Conditions for an energy difference from 2-RDM bounds: 8 electrons in 6 orbitals of dihydroxycarbene with its C–O3 bond stretched to 1.75 Å

Dihydroxycarbene (CH₂O₂, SMILES O[C]O, with its heavy atoms numbered from the left), with its C–O3 bond stretched from 1.29 to 1.75 Å. Bond lengths in Å: O1–C 1.29. We keep 8 electrons in 6 atom-centred combinations of RHF/6-31G orbitals, and freeze the other 16. They are 1 = sp(C→O3), 2 = sp(O3→C), 3 = p(O1), 4 = p(C), 5 = p(O3), 6 = sp(C).

H = Σ h_pq E_pq + ½ Σ (pq|rs)(E_pq E_rs − δ_qr E_ps), where E_pq = a_p†a_q + b_p†b_q, and a and b annihilate up and down electrons. Our bounds are for this finite model, defined by these rounded integrals, with h_pq = h_qp, (pq|rs) = (qp|rs) = (rs|pq) and all others zero. All energies are in millihartree.
h11 = −3260, h22 = −3780, h33 = −2854, h44 = −3058, h55 = −3335, h66 = −3144, h12 = −258, h16 = −224, h26 = −59, h34 = −110, h35 = −5, h45 = −19
(11|11) = 662, (11|22) = 411, (11|33) = 352, (11|44) = 573, (11|55) = 336, (11|66) = 556, (22|22) = 903, (22|33) = 226, (22|44) = 326, (22|55) = 723, (22|66) = 307, (33|33) = 809, (33|44) = 351, (33|55) = 196, (33|66) = 304, (44|44) = 633, (44|55) = 280, (44|66) = 575, (55|55) = 768, (55|66) = 265, (66|66) = 670
(12|12) = 13, (13|13) = 2, (14|14) = 40, (15|15) = 4, (16|16) = 77, (23|23) = 1, (24|24) = 1, (25|25) = 63, (26|26) = 3, (34|34) = 4, (36|36) = 1, (45|45) = 2, (46|46) = 98
(11|12) = 5, (11|16) = 44, (11|26) = 7, (11|34) = −6, (11|45) = −4, (22|12) = 10, (22|16) = 58, (22|26) = −22, (22|34) = −3, (22|35) = 4, (22|45) = −5, (33|12) = −9, (33|16) = −15, (33|26) = 9, (33|34) = −14, (33|35) = 2, (33|45) = −4, (44|12) = −5, (44|16) = 15, (44|26) = 8, (44|34) = −4, (44|45) = −9, (55|12) = −1, (55|16) = 45, (55|26) = −19, (55|34) = −2, (55|35) = 4, (55|45) = −9, (66|12) = −14, (66|16) = −17, (66|26) = 7, (66|34) = −9, (66|45) = −8
(12|16) = 13, (12|34) = 1, (12|45) = 3, (13|14) = −2, (13|23) = −1, (13|46) = −3, (14|15) = 4, (14|24) = 1, (14|25) = 8, (14|36) = −2, (14|46) = 22, (14|56) = 1, (15|24) = 2, (15|25) = 5, (15|46) = 5, (16|26) = −8, (16|34) = −3, (16|45) = 3, (24|25) = 2, (24|46) = 4, (25|36) = −1, (25|46) = 8, (25|56) = −2, (36|46) = −5, (46|56) = −2

Let Δ be the energy of the lowest doublet with 7 electrons less that of the lowest singlet with 8, which is an ionization energy within these orbitals. The difference of two lower bounds only estimates Δ. A rigorous window takes each lower bound against the other state's upper bound, so its width is the sum of the two gaps. Which conditions narrow it? The variational 2-RDM (two-electron reduced density matrix) lower bound, or bootstrap, is a semidefinite program. Its unknowns are the one- and two-body moments (expectation values), and it minimizes ⟨H⟩ under conditions that the true state meets. The moments that it finds, the minimizer, need not be those of any state. They can be taken real, and averaged over spin rotations and the changes of orbitals' signs that leave H unchanged. For an open shell, averaging over rotations makes the program smaller but the bound weaker. We start with the sum rules ⟨N⟩ = 8, ⟨E_pq N⟩ = 8⟨E_pq⟩ and ⟨S²⟩ = 0 for the singlet, or ⟨N⟩ = 7, ⟨E_pq N⟩ = 7⟨E_pq⟩ and ⟨S²⟩ = ¾ for the doublet, and with ⟨O†O⟩ ≥ 0 for every O that removes two electrons (the P condition), adds two (Q) or moves one (G). At each step we try further conditions, going on to larger ones, up to a limit, if none gains much. We shortlist them by their results, and from that list keep for both states the cheapest that narrows the window at least nine tenths as much as the best. Where a cost differs between the states we give the larger.

For orbital 1, say, α1 = a1†a1, β1 = b1†b1, α1′ = 1 − α1, n1 = E11, m1 = 2 − n1, q1 = n1 − 1, S1 is its spin, and s1 projects on single occupation. Numbers are computed in floating point unless they are called proved. Proved bounds are rounded outwards. Unproved energies and gains can be off by 1 in their last digit, as we round them so that they add up. Working uses the printed numbers, an expectation value given without working uses the unrounded moments, and a 0 may be a small number rounded.

The upper bounds come from trial states. Their main configurations are given as the number of electrons in each orbital, with their weights rounded down.
With 8 electrons, the lowest singlet eigenvector is at −15789.537, with 112022 34.4%, 022022 25.9%, 111122 11.7%, 021122 10.4%, 022112 6.1%, 202022 3.6%.
With 7 electrons, the lowest doublet eigenvector is at −15371.640, with 022012 37.1%, 021112 25.1%, 112012 17.1%, 111112 9.8%, 122011 2.2%, 121111 1.2%.
They put Δ at 417.897.

Step 1. P, Q and G leave gaps of 1.962 and 15.605. So the difference of the two lower bounds has an error of −13.643, and the window on Δ has width 17.567.

We look at the singlet. We show a few of the moments, rounded, in units of 10⁻⁴. We mostly pick ones that differ a lot from the trial state's, or that a test below depends on.
moment | meaning | trial state | minimizer
S1·S3 | spin correlation of sp(C→O3) and p(O1) | −26 | −80
S1·S4 | spin correlation of sp(C→O3) and p(C) | 40 | 112
S2·S4 | spin correlation of sp(O3→C) and p(C) | −41 | −116
E16 | an electron from sp(C) to sp(C→O3) | 278 | 259
E16² | a pair from sp(C) to sp(C→O3) | −778 | −921
E16E26 | electrons from sp(C) to sp(C→O3) and from sp(C) to sp(O3→C) | 579 | 697
E26E12 | electrons from sp(C) to sp(O3→C) and from sp(O3→C) to sp(C→O3) | −543 | −434
Against the trial state, the minimizer changes the terms of H that move no electrons by −0.87. Among the others, it saves most on moving a pair from sp(C) to sp(C→O3) (−1.10), then an electron from sp(C) to sp(C→O3) (−0.54).

To find the numbered tests, we scan thousands of simple inequalities at the minimizer, and pick a few that it breaks, favouring short ones with a large estimated gain.

Erdahl's T2 condition is ⟨O†O + OO†⟩ ≥ 0 for any sum O of products of a creator followed by two annihilators. The three-body terms cancel.
(1) This tests the amplitude for moving two electrons from sp(C) to sp(C→O3) and sp(O3→C) with the T2 operators u = b6†a1a2, v = b6†a2a6 and w = b1†a1a6, writing (u,v) for ⟨u†v + vu†⟩.
(u,u) = ⟨α1α2β6′ + α1′α2′β6⟩ = ⟨1 − α1 − α2 − β6′ + α1α2 + α1β6′ + α2β6′⟩ = 10000 − 3069 − 6977 − 224 + 48 + 109 + 148 = 35
(v,v) = ⟨α2α6β6′ + α2′α6′β6⟩ = ⟨α6′ − α2α6′ + α2β6′ − α6′β6′⟩ = 224 − 156 + 148 − 207 = 9
(w,w) = ⟨α1β1′α6 + α1′β1α6′⟩ = ⟨α1 − α1β1 − α1α6′ + β1α6′⟩ = 3069 − 542 − 115 + 109 = 2521
(u,v) = ⟨a1†a6 − a1†a6α2 − a1†a6β6′⟩ = 130 − 118 − 0 = 12
(u,w) = ⟨−a2†b1†b6a6⟩ = −349
(v,w) = ⟨−a2†b1†b6a1⟩ = 16
For O = 7u − 4v + w, (O,O) = 49(35) + 16(9) + 2521 − 56(12) + 14(−349) − 8(16) = −1306, which is impossible. The trial state gives 149.

We look at the doublet. The unit is now 10⁻³.
moment | meaning | trial state | minimizer
q5 | excess electrons in p(O3) | 1 | 130
s5 | p(O3) singly occupied | 986 | 860
n1m6 | electrons in sp(C→O3) times holes in sp(C) | 105 | 216
S1·S2 | spin correlation of sp(C→O3) and sp(O3→C) | −210 | −263
E62 | an electron from sp(O3→C) to sp(C) | −101 | −41
Against the trial state, the minimizer changes the terms of H that move no electrons by +13.14. Among the others, it saves most on moving an electron from sp(O3→C) to sp(C) (−9.71), then an electron from p(C) to p(O3) (−9.02), then an electron from sp(O3→C) to sp(C→O3) (−9.01).

(2) X = α2′ + α6′ − α1 takes integer values, so X(X − 1) ≥ 0.
⟨½X(X − 1)⟩ = ⟨α1 − α1α2′ − α1α6′ + α2′α6′⟩ = 225 − 198 − 60 + 26 = −7, which is impossible. The trial state gives 0.9.

(3) This tests the amplitude for moving an electron from sp(C) to sp(C→O3) with the T2 operators u = b1†a1a2, v = b1†a2a6 and w = b2†a1a6.
(u,u) = ⟨α1β1′α2 + α1′β1α2′⟩ = ⟨α1 − α1β1 − α1α2′ + β1α2′⟩ = 225 − 37 − 198 + 23 = 13
(v,v) = ⟨β1′α2α6 + β1α2′α6′⟩ = ⟨1 − β1 − α2′ − α6′ + β1α2′ + β1α6′ + α2′α6′⟩ = 1000 − 225 − 206 − 108 + 23 + 49 + 26 = 559
(w,w) = ⟨α1β2′α6 + α1′β2α6′⟩ = ⟨α6′ + α1β2′ − α1α6′ − β2′α6′⟩ = 108 + 23 − 60 − 36 = 35
(u,v) = ⟨−a1†a6 + a1†a6β1 + a1†a6α2′⟩ = −113 + 11 + 13 = −89
(u,w) = ⟨−a6†b1†b2a2⟩ = 5
(v,w) = ⟨−a1†b1†b2a2⟩ = −76
For O = 5u + v + w, (O,O) = 25(13) + 559 + 35 + 10(−89) + 10(5) + 2(−76) = −73, which is impossible. The trial state gives 46. Mixing in 73/119 ≈ 61% of the trial state would repair it, so alone it can close at most that much of the gap.

T1 is like T2, but for products of three annihilators. Braces limit O to some orbitals. Three sets in braces give the orbitals for each of O's three factors. Doublet or quartet limits O to that spin. We can ask that a few orbitals have a positive reduced density matrix, with only the electron numbers and spins that the other orbitals can complete. Its higher moments are new unknowns, shared with any other condition on those orbitals.
A condition's cost is its number of Lagrange multipliers: one for an equation or inequality, and r(r + 1)/2 for each spin block with r rows, which makes 2034 for P, Q and G. Its gain is the rise in the bound when we add it and solve again.
To search for good orbitals for a type of condition, we estimate the gains of many choices for one state, solve with up to three of the most promising, and list the best for that state. Other candidates may just take the orbitals of a numbered test. In all we solve with 17 conditions, and list 8.
condition | cost | singlet's gain | doublet's gain | error | width
(3) alone | 1 | 0.000 | 0.185 | −13.458 | 17.382
(1) with any coefficients | 6 | 0.137 | 0.000 | −13.780 | 17.430
doublet T1 on {1,2,6} | 36 | 0.068 | 1.043 | −12.668 | 16.456
T2 on {1,2,6}†{2}{1,6} | 99 | 0.132 | 0.842 | −12.933 | 16.593
density matrix of {1,2,6} | 104 | 0.410 | 3.100 | −10.953 | 14.057
T2 on {1,6}†{1,2}{2,6} | 126 | 0.166 | 0.204 | −13.605 | 17.197
T2 on {1,6}†{1,6}{2,6} | 126 | 0.166 | 0.204 | −13.605 | 17.197
doublet T2 on {3,4,5}†{6}{3,4,5} | 171 | 0.000 | 0.778 | −12.865 | 16.789
We keep the density matrix of {1,2,6}, and the gaps become 1.552 and 12.505.

Step 2. The doublet has the larger gap.
moment | meaning | trial state | minimizer
q3 | excess electrons in p(O1) | 597 | 563
q5 | excess electrons in p(O3) | 1 | 98
s5 | p(O3) singly occupied | 986 | 892
S3·S4 | spin correlation of p(O1) and p(C) | −280 | −300
E54 | an electron from p(C) to p(O3) | 107 | 177

The negative eigenvalues of the whole T1 matrix, over spin orbitals, add up to −274 in those units, with most weight on products of the orbitals 346 (14%), 456 (8%), 466 (8%) and 156 (6%). Those of T2 add up to −1098, led by 4†45 (5%), 4†46 (3%), 1†46 (3%) and 4†34 (3%).

(4) This tests the amplitude for moving an electron from p(O1) to p(O3) with the T2 operators u = b4†a4a5, v = b3†a3a5 and w = b5†a3a5.
(u,u) = ⟨α4β4′α5 + α4′β4α5′⟩ = ⟨β4 − α4β4 + α4α5 − β4α5⟩ = 240 − 30 + 119 − 150 = 179
(v,v) = ⟨α3β3′α5 + α3′β3α5′⟩ = ⟨β3 − α3β3 + α3α5 − β3α5⟩ = 782 − 571 + 426 − 418 = 219
(w,w) = ⟨α3α5β5′ + α3′α5′β5⟩ = ⟨β5 + α3α5 − α3β5 − α5β5⟩ = 549 + 426 − 418 − 103 = 454
(u,v) = ⟨−a3†b4†b3a4⟩ = −200
(u,w) = ⟨−a4†b5†b4a3⟩ = −35
(v,w) = ⟨b5†b3 − b5†b3α3 − b5†b3α5⟩ = 2 − 3 − 15 = −16
For O = 10u + 9v + w, (O,O) = 100(179) + 81(219) + 454 + 180(−200) + 20(−35) + 18(−16) = −895, which is impossible. The trial state gives 260.

(5) This tests the amplitude for moving an electron from p(C) to p(O3) with the T1 operators u = a3a4b6, v = a3a5b6 and w = a3b4a6.
(u,u) = ⟨α3α4β6 + α3′α4′β6′⟩ = ⟨β6′ + α3α4 − α3β6′ − α4β6′⟩ = 97 + 26 − 69 − 51 = 3
(v,v) = ⟨α3α5β6 + α3′α5′β6′⟩ = ⟨β6′ + α3α5 − α3β6′ − α5β6′⟩ = 97 + 426 − 69 − 66 = 388
(w,w) = ⟨α3β4α6 + α3′β4′α6′⟩ = ⟨α6′ + α3β4 − α3α6′ − β4α6′⟩ = 97 + 226 − 74 − 51 = 198
(u,v) = ⟨a5†a4α3 − a5†a4β6′⟩ = 67 − 13 = 54
(u,w) = ⟨−a4†b6†b4a6⟩ = 11
(v,w) = ⟨−a5†b6†b4a6⟩ = 0
For O = 14u − 2v − w, (O,O) = 196(3) + 4(388) + 198 − 56(54) − 28(11) + 4(0) = −994, which is impossible. The trial state gives 525. So alone it can close at most 994/1519 ≈ 65% of the gap.

We solve with 21 conditions, and list 10. From a long list like this one we also drop some at random, but never the best of all for that state.
condition | cost | singlet's gain | doublet's gain | error | width
(5) alone | 1 | 0.000 | 0.338 | −10.615 | 13.719
(5) with any coefficients | 6 | 0.000 | 0.344 | −10.609 | 13.713
density matrix of {3,4,5} | 104 | 0.015 | 2.002 | −8.966 | 12.040
(4) for every choice of orbitals | 120 | 0.000 | 0.308 | −10.645 | 13.749
T1 on {3,4}{3,6}{4,5,6} | 130 | 0.000 | 1.439 | −9.514 | 12.618
T2 on {3,4,5}†{3,5}{3,4,5} | 345 | 0.007 | 1.234 | −9.726 | 12.816
density matrices of {1,2,3}, {1,2,4}, {3,4,5} and {3,4,6} | 416 | 0.108 | 3.008 | −8.053 | 10.941
density matrix of {3,4,5,6} | 846 | 0.183 | 4.437 | −6.699 | 9.437
T1 on {1,3,4,5,6} | 875 | 0.001 | 3.505 | −7.449 | 10.551
quartet T2 on {3,4,6}†{1,3,4,5,6}{2,3,4,5,6} | 1035 | 0.209 | 1.695 | −9.467 | 12.153
We keep the density matrix of {3,4,5,6}, and the gaps become 1.369 and 8.068.

Step 3. The doublet has the larger gap. The unit is now 10⁻⁴.
moment | meaning | trial state | minimizer
q5 | excess electrons in p(O3) | 7 | 363
s5 | p(O3) singly occupied | 9861 | 9475
n1m6 | electrons in sp(C→O3) times holes in sp(C) | 1054 | 1492
S1·S2 | spin correlation of sp(C→O3) and sp(O3→C) | −2103 | −2330
E54 | an electron from p(C) to p(O3) | 1074 | 1392

(6) This tests the amplitude for moving two electrons from sp(O3→C) and sp(C) to p(C) and p(O3) with the T1 operators u = a1a2a6 and v = a1a4a5.
(u,u) = ⟨α1α2α6 + α1′α2′α6′⟩ = ⟨α1 − α1α2′ − α1α6′ + α2′α6′⟩ = 2086 − 1748 − 453 + 116 = 1
(v,v) = ⟨α1α4α5 + α1′α4′α5′⟩ = ⟨1 − α1 − α4 − α5 + α1α4 + α1α5 + α4α5⟩ = 10000 − 2086 − 2269 − 5182 + 480 + 1086 + 1100 = 3129
(u,v) = ⟨a4†a5†a6a2⟩ = 190
For O = 20u − v, (O,O) = 400(1) + 3129 − 40(190) = −4071, which is impossible. The trial state gives 4910. So alone it can close at most 4071/8981 ≈ 45% of the gap.

We solve with 13 conditions, and list 6.
condition | cost | singlet's gain | doublet's gain | error | width
(6) alone | 1 | 0.000 | 0.149 | −6.550 | 9.288
T1 on {1}{2,4}{5,6} | 46 | 0.000 | 0.160 | −6.539 | 9.277
doublet T2 on {1,2,6}†{5}{1,2,6} | 171 | 0.038 | 0.152 | −6.585 | 9.247
T2 on {1,2,6}†{4,5}{1,2,6} | 837 | 0.175 | 0.473 | −6.401 | 8.789
density matrix of {1,2,5,6} | 846 | 0.549 | 4.690 | −2.558 | 4.198
T1 on {1,2,3,4,6} | 875 | 0.118 | 0.948 | −5.869 | 8.371
We keep the density matrix of {1,2,5,6}, and the gaps become 0.820 and 3.378.

Step 4. The doublet has the larger gap.
moment | meaning | trial state | minimizer
q5 | excess electrons in p(O3) | 7 | 192
s5 | p(O3) singly occupied | 9861 | 9666
S1·S4 | spin correlation of sp(C→O3) and p(C) | 31 | 107
E54 | an electron from p(C) to p(O3) | 1074 | 1282
E62 | an electron from sp(O3→C) to sp(C) | −1006 | −904

T2′ extends T2 by letting each of its two squares add its own single annihilators, on any of the same orbitals, to O.
We solve with 13 conditions, and list 7.
condition | cost | singlet's gain | doublet's gain | error | width
T1 on {1,3,4,6} | 220 | 0.000 | 0.000 | −2.558 | 4.198
doublet T2 on {3,4,5}†{4}{1,2,4,6} | 231 | 0.000 | 0.005 | −2.553 | 4.193
T1 on {1,2,3,4,6} | 875 | 0.017 | 0.208 | −2.367 | 3.973
doublet T1 on {1,4}{1,3,4,6}{2,3,4,5,6} | 903 | 0.000 | 0.293 | −2.265 | 3.905
quartet T2 on {1,2,3,4,5,6}†{1,3,4,6}{2,3,4,6} | 1830 | 0.328 | 0.348 | −2.538 | 3.522
all of T1 | 2695 | 0.162 | 0.880 | −1.840 | 3.156
T2′ on {1,2,3,4,5,6}†{3,6}{1,3,4,5,6} | 6789 | 0.198 | 0.690 | −2.066 | 3.310
We keep all of T1, and the gaps become 0.658 and 2.498.

In one more step we find no promising test that differs much from the earlier ones. We solve with 2 conditions, but the one that we would keep narrows the window by only 7%. We stop without it.

For comparison, P, Q and G would leave 1.228 and 7.278 with all of T1 at a cost of 2695, or 0.024 and 0.613 with all of T2′ at a cost of 30201.

For the member of the multiplet with Sz = S, which S₊ annihilates, instead of the average over rotations, P, Q and G alone would cost 5772 and leave an energy gap of 8.008 for the doublet.

For the conditions that we kept, the Lagrange multipliers write H as a constant plus terms with nonnegative expectation values (a sum-of-squares certificate, too long to print). Rounding them and the trial states, checking in exact arithmetic and rounding the result outwards proves −15790.196 ≤ E(singlet) ≤ −15789.537 and −15374.139 ≤ E(doublet) ≤ −15371.639.
So 415.398 ≤ Δ ≤ 418.557.